The saturation field of a spin-½ Heisenberg strip with three sites, two triangles and one square per cell

Each cell n ∈ ℤ has spins aₙ, bₙ and cₙ of length ½ (ħ = 1), and

H = H₀ − h Sᶻ_total, with H₀ = Σₙ [aₙ·cₙ + aₙ·aₙ₊₁ + aₙ·bₙ₊₁ + bₙ·aₙ₊₁ + bₙ·cₙ₊₁ + cₙ·bₙ₊₁].

Bracket h_sat, the least h at which the polarized state is a ground state.

Upper bounds are rounded up, after adding a tiny safety margin.

The polarized state has ⟨H₀⟩ = 1.5 per cell. A magnon (one spin lowered by a step) of momentum k costs an eigenvalue of h + T, where the Hermitian matrix T has

T_aa = −2.5 + cos k, T_bb = −2, T_cc = −1.5, T_ab = cos k, T_ac = 0.5, T_bc = cos k.

With u = cos k, det(h + T) = h³ + uh² − 6h² − 2u²h − 3.5uh + 11.5h − u³ + 5u² + 3u − 7. This is h(h − 3)(h − 2) at k = 0 and (h − 4)(h² − 3h + 1) at k = π. Over all k, the largest root in h occurs at k = π. Below it a magnon lowers the energy, so h_sat ≥ h₁ = 4, where det(h + T) = −(u + 1)(u² + 2u − 7).

For each spin let ν = ½ − Sᶻ and β = S⁺. Then, summing the quadratic form over sites, H = const + β†(h + T)β + V, with

V = Σₙ [ν(aₙ)ν(cₙ) + ν(aₙ)ν(aₙ₊₁) + ν(aₙ)ν(bₙ₊₁) + ν(bₙ)ν(aₙ₊₁) + ν(bₙ)ν(cₙ₊₁) + ν(cₙ)ν(bₙ₊₁)].

At h = 4, with |A|² = A†A, β†(h + T)β = Σₙ [(1/10) |b⁺ₙ + a⁺ₙ₊₁ + 5c⁺ₙ₊₁ + b⁺ₙ₊₂|² + (1/2) |a⁺ₙ + a⁺ₙ₊₁|² + (1/5) |a⁺ₙ + 2b⁺ₙ₊₁|² + (1/5) |2b⁺ₙ + a⁺ₙ₊₁|² + (1/10) |b⁺ₙ − b⁺ₙ₊₂|²]. Every part is nonnegative at h₁, so h_sat = h₁ exactly.

For comparison, H is the sum of the translates of

K = (1/2) (a₁·c₁ + a₂·c₂) + a₁·a₂ + a₁·b₂ + b₁·a₂ + b₁·c₂ + c₁·b₂ − h[(1/2) (aᶻ₁ + aᶻ₂ + bᶻ₁ + bᶻ₂ + cᶻ₁ + cᶻ₂)],

whose polarized state lies below all its states with 1, 2, 3 and 4 magnons beyond h ≈ 4.00000, 3.300, 2.550 and 1.650 respectively (no larger number needs more than the highest of these), so h_sat ≤ 4.00001.

With coupling g on cₙ·bₙ₊₁, the cluster b₁…c₃ confirms each h₁ as h_sat to 0.00001:

g | h₁ | reached at
−1 | 3.9161 | k = π
0.25 | 3.9502 | k = π
0.5 | 3.9625 | k = π
1.5 | 4.0723 | k = π
2 | 4.2265 | k = π
3 | 4.9168 | k = π